Sharing the kinetic energy among the terms of the potential −0.25/√r + r²

In the continuum in three dimensions, H = −∇² + V(r) (ħ = 1, mass ½), with V(r) = −0.25/√r + r². Bound the lowest level E for ℓ = 1, ℓ = 3 and ℓ = 5 by splitting H into two one-term problems. Errors, in brackets, are relative to the kinetic energy.

Bounds are rounded outwards (lower ones down, upper ones up), and the scaled levels ε are rounded down. Errors come from the printed numbers.

Give each term a share x of T = −∇². The lowest level of a sum is at least the sum of the lowest levels, which by scaling are 0.25^(4/3) ε/x^(1/3) for −0.25/√r and √x ε for r². Each ε is the level for coefficients of unit size. It depends on λ, where the centrifugal term is (λ² − ¼)/r². For r², ε = 2 + 2λ. Validated node counts bound ε from below in the other cases. The best shares make ⟨T⟩ equal in the pieces' own ground states. Next, λ²/r² can have its own shares y, so that a piece's kinetic part is proportional to x(−d²/dr² − 1/(4r²)) + yλ²/r², and its own λ is λ√(y/x). The best y make the pieces agree on ⟨1/r²⟩ too. Moments are uncertified, as is a piece's slack, which is its energy in the true state minus its lowest level. Errors are measured from the middle of the true level's interval.

For ℓ = 1, λ = 1.5, and the true level has 4.7865938 < E < 4.7865939, ⟨T⟩ ≈ 2.53 and ⟨1/r²⟩ ≈ 0.676. With ε = −0.286611 and 5, equal shares give −0.057 + 3.536, or E ≥ 3.47 (52%), and ⟨T⟩ ≈ 0.0379 and 3.54. Shares 0.0214 and 0.9786 give −0.16258 + 4.94621, or E ≥ 4.7836 (0.12%), with ⟨T⟩ ≈ 2.53 and 2.53, and ⟨1/r²⟩ ≈ 0.796 and 0.674. With both kinds of share:
term | x | y | own λ | ε | level | ⟨1/r²⟩
−0.25/√r | 0.011 | 0.028 | 2.3932 | −0.226715 | −0.1605472 | 0.675
r² | 0.989 | 0.972 | 1.4871 | 4.9741 | 4.9466668 | 0.676
This sums to E ≥ 4.78611 (0.019%), so y removes 84% of the error. The radial function r exp(−½(r/b)²) has ⟨H⟩ ≈ 2.5/b² − 0.2130762/√b + 2.5b². At b = 0.995 that is 2.5251888 − 0.2136109 + 2.4750625, so E ≤ 4.786641 (0.0019%).

For ℓ = 3, λ = 3.5, and the true level has 8.8218091 < E < 8.8218093, ⟨T⟩ ≈ 4.52 and ⟨1/r²⟩ ≈ 0.287. With ε = −0.184006 and 9, equal shares give −0.037 + 6.364, or E ≥ 6.32 (55%), and ⟨T⟩ ≈ 0.0243 and 6.36. Shares 0.00994 and 0.99006 give −0.13478 + 8.95516, or E ≥ 8.8203 (0.033%), with ⟨T⟩ ≈ 4.52 and 4.52, and ⟨1/r²⟩ ≈ 0.314 and 0.287. With both kinds of share:
term | x | y | own λ | ε | level | ⟨1/r²⟩
−0.25/√r | 0.0044 | 0.0114 | 5.6337 | −0.139286 | −0.133868 | 0.288
r² | 0.9956 | 0.9886 | 3.4877 | 8.97534 | 8.955572 | 0.287
This sums to E ≥ 8.82170 (0.0024%), so y removes 93% of the error. The radial function r³ exp(−½(r/b)²) has ⟨H⟩ ≈ 4.5/b² − 0.1780708/√b + 4.5b². At b = 0.998 that is 4.5180541 − 0.1782491 + 4.4820180, so E ≤ 8.821823 (0.00031%).

For ℓ = 5, λ = 5.5, and the true level has 12.83940068 < E < 12.83940069, ⟨T⟩ ≈ 6.52 and ⟨1/r²⟩ ≈ 0.182. With ε = −0.141309 and 13, equal shares give −0.028 + 9.192, or E ≥ 9.16 (56%), and ⟨T⟩ ≈ 0.0187 and 9.19. Shares 0.00619 and 0.99381 give −0.121207 + 12.959703, or E ≥ 12.83849 (0.014%), with ⟨T⟩ ≈ 6.53 and 6.52, and ⟨1/r²⟩ ≈ 0.194 and 0.182. With both kinds of share:
term | x | y | own λ | ε | level | ⟨1/r²⟩
−0.25/√r | 0.0026 | 0.00681 | 8.9012 | −0.105225 | −0.1205169 | 0.182
r² | 0.9974 | 0.99319 | 5.4884 | 12.9767 | 12.9598193 | 0.182
This sums to E ≥ 12.839302 (0.0015%), so y removes 89% of the error. The radial function r⁵ exp(−½(r/b)²) has ⟨H⟩ ≈ 6.5/b² − 0.160533532/√b + 6.5b². At b = 0.998 that is 6.526078209 − 0.160694307 + 6.474026000, so E ≤ 12.8394100 (0.00014%).